Confining the equilibrium size of ²Σ⁺ in three electrons on charges 3/2, 1 and 3/4 (line)

Three electrons move in the continuum around fixed point charges: X(1), X(2) and X(3) lie on a line in that order, with spacing R. In atomic units Ĥ = h₁ + h₂ + h₃ + 1/r₁₂ + 1/r₁₃ + 1/r₂₃ + C/R, with h = −∇²/2 − (3/2)/r_X(1) − 1/r_X(2) − (3/4)/r_X(3). Here C/R is the centres' exact repulsion, so C is (3/4)/1 + (3/2)/1 + (9/8)/2 = 2.8125. The point group is C∞v, of whose rotations about the z axis only multiples of 45° are used to sort the states. E(R) is the lowest level in ²Σ⁺ (totally symmetric). Where is its minimum, with the shape held fixed?

Bounds are rounded outwards (lower ones down, upper ones up), and each chord's constant term comes from its rounded slope. Gaps and the percentage come from the printed numbers, and the gaps are rounded up.

At each size, h is replaced by certified lower bounds on its levels, and 1/r₁₂ by the smaller (Q r₁₂ Q)⁻¹ on a set Q of orbital pairs. That is Bazley's lower bound on E, and it also gives a ρ below the next level. A normalized ψ of K correlated Gaussians gives the upper bound λ, with residual r = (Ĥ − λ)ψ. For a shift c that makes Ĥ + c positive, (Ĥ − E)(Ĥ − ρ)/(Ĥ + c) ≥ 0. This weighted form of Temple's inequality puts E within the gap μ(ρ + c)/(ρ − λ) of λ, for a certified μ ≥ ⟨r|(Ĥ + c)⁻¹|r⟩, rounded up far enough to cover the rounding of λ. An uncertified scan with a small basis locates the well and guides the choice of sizes. At R = 1.78, where ρ = −1.951 and c = 9.32:

K | λ | weighted gap
16 | −2.169 | 0.0395·7.369/0.218 ≤ 1.336
32 | −2.186 | 0.0163·7.369/0.235 ≤ 0.512
64 | −2.191 | 0.00550·7.369/0.240 ≤ 0.169
128 | −2.1939 | 0.00154·7.369/0.2429 ≤ 0.0468
256 | −2.1944 | 0.000343·7.369/0.2434 ≤ 0.0104

The well's lowest upper bound is U = −2.1944, at R = 1.78. Other sizes, each with its own c, can do with fewer Gaussians where they lie well above that:

R | Bazley | ρ | K | λ | weighted gap | best lower bound L | seconds
0.65 | −1.3170 | −1.249 | 16 | −1.218 | no bound | −1.3170 | 12
1.2 | −2.1522 | −1.918 | 256 | −2.0931 | 0.000397·7.539/0.1751 ≤ 0.0171 | −2.1102 | 130
1.48 | −2.2297 | −1.956 | 256 | −2.1752 | 0.000366·7.344/0.2192 ≤ 0.0123 | −2.1875 | 120
1.78 | −2.2447 | −1.951 | 256 | −2.1944 | 0.000343·7.369/0.2434 ≤ 0.0104 | −2.2048 | 130
2.2 | −2.2193 | −1.962 | 256 | −2.1754 | 0.000327·7.36/0.2134 ≤ 0.0113 | −2.1867 | 120
2.65 | −2.1842 | −1.990 | 256 | −2.1377 | 0.000305·7.549/0.1477 ≤ 0.0156 | −2.1533 | 120
3.7 | −2.0983 | −1.972 | 256 | −2.0581 | 0.000227·7.568/0.0861 ≤ 0.0200 | −2.0781 | 120
6 | −2.0472 | −1.930 | 128 | −2.0001 | 0.000147·7.902/0.0701 ≤ 0.0166 | −2.0167 | 41
10 | −2.0338 | −1.916 | 64 | −1.9843 | 0.000170·8.103/0.0683 ≤ 0.0202 | −2.0045 | 35

Scaling lengths by R turns R²Ĥ into a kinetic energy plus R times a fixed potential, so R²E is concave and lies above its chords. Between sizes a and b, R²(E − U) is therefore at least its own chord less |U|(R − a)(b − R). Give each size with L > U the reach w = R√((L − U)/|U|), rounded down. By Cauchy–Schwarz, E stays above U between two sizes whose reaches add up to more than the step between them:

R | L − U | w | w + next w, against the step
0.65 | 0.8774 | 0.411 | 0.646 > 0.55
1.2 | 0.0842 | 0.235 | 0.3179 > 0.28
1.48 | 0.0069 | 0.0829 | —
1.78 | −0.0104 | no reach | —
2.2 | 0.0077 | 0.13 | 0.492 > 0.45
2.65 | 0.0411 | 0.362 | 1.213 > 1.05
3.7 | 0.1163 | 0.851 | 2.551 > 2.3
6 | 0.1777 | 1.7 | 4.64 > 4
10 | 0.1899 | 2.94 | —

For small R, uniting the centres and dropping the electrons' repulsion (1s² 2s, charge 13/4) gives E ≥ −11.8828125 + 2.8125/R, which is at least 2.17 up to R = 0.2. Its reach there is 0.282, and 0.693 > 0.45 joins it to R = 0.65. Over R ≤ 10, then, E is lowest between R = 1.48 and 2.2 (±20%), which proves a local minimum. The chords there, rounded down to R²E ≥ 6.0332 − 7.3140R and 8.2628 − 8.5666R, keep E above −2.217 and −2.221, so that minimum is in [−2.221, −2.1944]. Reaching R = 10 from there costs at least 0.1899. Bazley's bounds alone first exceed U at R = 1.2 and 2.65, going outwards.